Exactly solvable pieces for the mixed-spin (2, 1/2) Heisenberg model on a partly bond-decorated square-octagon lattice, J = (1/3, 1)

Spins 2 (A sites) and 1/2 (B sites) sit on the infinite square-octagon lattice with an extra site on each bond of one kind. Its 2D cell has six sites (A1 to A4, B1, B2), and B2(−1,0) is B2 shifted by (−1,0) cells. Each cell's eight bonds form two symmetry classes:
class 1, J₁ = 1/3: A1–A2, A1–A3, A2–A4, A3–A4 (original bonds, making squares)
class 2, J₂ = 1: A1–B1, A2–B2, A3–B2(−1,0), A4–B1(0,1) (making three-site paths)
H = Σ J Sᵢ·Sⱼ counts each bond once, with ħ = 1. Bound the ground-state energy per site, e.

Decimal bounds are rounded outwards (lower ones down, upper ones up). Gaps and percentages come from the printed numbers.

Let cₖ be the mean of ⟨S·S⟩ over class k. The classes have 2/3 and 2/3 bonds per site, so e = (2/9)c₁ + (2/3)c₂. An operator inequality on a small piece, averaged over its symmetry copies, constrains c₁ and c₂ in any state. Minimizing e under such constraints gives a lower bound. A piece's sites are numbered as listed, and a sum of spins shares its letter with its quantum number.

Single bonds allow −6 ≤ c₁ ≤ 4 for spins 2 and 2 and −3/2 ≤ c₂ ≤ 1 for spins 1/2 and 2, so e ≥ −7/3, with the optimum c = (−6, −3/2).

Stars.
(a) On the two-arm star {B1, A1, A4(0,−1)}, K = S₂+S₃ and T = S₁+K give S₁·K = (1/2)T(T+1) − (1/2)K(K+1) − 3/8, with minimum −5/2 at (K, T) = (4, 7/2) (next −2 at (3, 5/2), then −3/2 at (2, 3/2)). Its two bonds of class 2 give 2c₂ ≥ −5/2, which the last optimum's −3 violates.
(b) On the three-arm star {A1, B1, A2, A3}, K = S₂+S₃+S₄ and T = S₁+K give S₁·K = (1/2)T(T+1) − (1/2)K(K+1) − 3, with minimum −11 at (K, T) = (9/2, 5/2) (next −9 at (7/2, 3/2), then −15/2 at (9/2, 7/2)). Its bonds 1–3, 1–4 (class 1) and 1–2 (class 2) give 2c₁ + c₂ ≥ −11, which the last optimum's −27/2 violates.
By (a) and (b), e = (5/18)(2c₂) + (1/9)(2c₁ + c₂) ≥ −25/36 − 11/9 = −23/12, now at c = (−39/8, −5/4).

Complete multipartite pieces.
(c) On the square {A1, A4, A2, A3} (opposite corners first), K = S₁+S₂, L = S₃+S₄ and T = K+L give K·L = (1/2)T(T+1) − (1/2)L(L+1) − (1/2)K(K+1), with minimum −20 at (K, L, T) = (4, 4, 0) (next −19 at (4, 4, 1)). Its four bonds of class 1 give 4c₁ ≥ −20, which the last optimum's −39/2 satisfies.
They gain nothing, as c = (−39/8, −5/4) still satisfies the one inequality kept for these pieces.

Trial states give upper bounds.
Put A2, A3 and B1 down and A1, A4 and B2 up in every cell. Then 4 of 4 and 4 of 4 bonds are antiparallel, so c = (−4, −1) and e ≤ −14/9 < −1.5555.
On each antiparallel bond, with i up and j down, now apply exp(−2iθ SˣᵢSʸⱼ), and write s = sin θ, u = cos θ. These gates commute, and a partner of spin S shortens a site's mean spin by u^(2S). Summing 2S over a site's partners gives m = 9 (A1, A2, A3, A4) and 8 (B1, B2). With g = uᵐ⁻¹, a gated bond's ⟨S·S⟩ is multiplied by gᵢgⱼ + s(gᵢ + gⱼ):
  c₁ = −4u¹⁶ − 8su⁸
  c₂ = −u¹⁵ − su⁷ − su⁸
At s = 0.12, c ≈ (−4.4677, −1.1242) and e ≤ −1.7422.

Each row keeps the pieces above it, except in the last column. Gaps run from the exact fractions above to the −1.7422 of the gated state, relative to its magnitude.
pieces added | inequalities kept for these pieces (the strongest for each left side) | e ≥ | gap | e ≥ from these and single bonds
single bonds | 4 | −2.3334 | 34% | −2.3334
stars | 4 | −1.9167 | 10% | −1.9167
complete multipartite pieces | 1 | −1.9167 | 10% | −2.1112
The last column also rests on:
  for complete multipartite pieces, e = (2/3)c₂ + (1/18)(4c₁) ≥ −1 − 10/9 = −19/9
Of the inequalities kept in all rows together, two aren't printed above, as no bound in the table needs them.

So −1.9167 ≤ e ≤ −1.7422. The gated state leaves slack 0.2516 in (a) and 0.9404 in (b). Multiplied by 5/18 and 1/9, that is 40% and 60% of the gap of 0.1745. With e ≤ −1.7422, the inequalities above force −5.000 ≤ c₁ ≤ −4.089; −1.250 ≤ c₂ ≤ −0.946. Separable pairs have c₁ ≥ −4, so there are entangled bonds in class 1.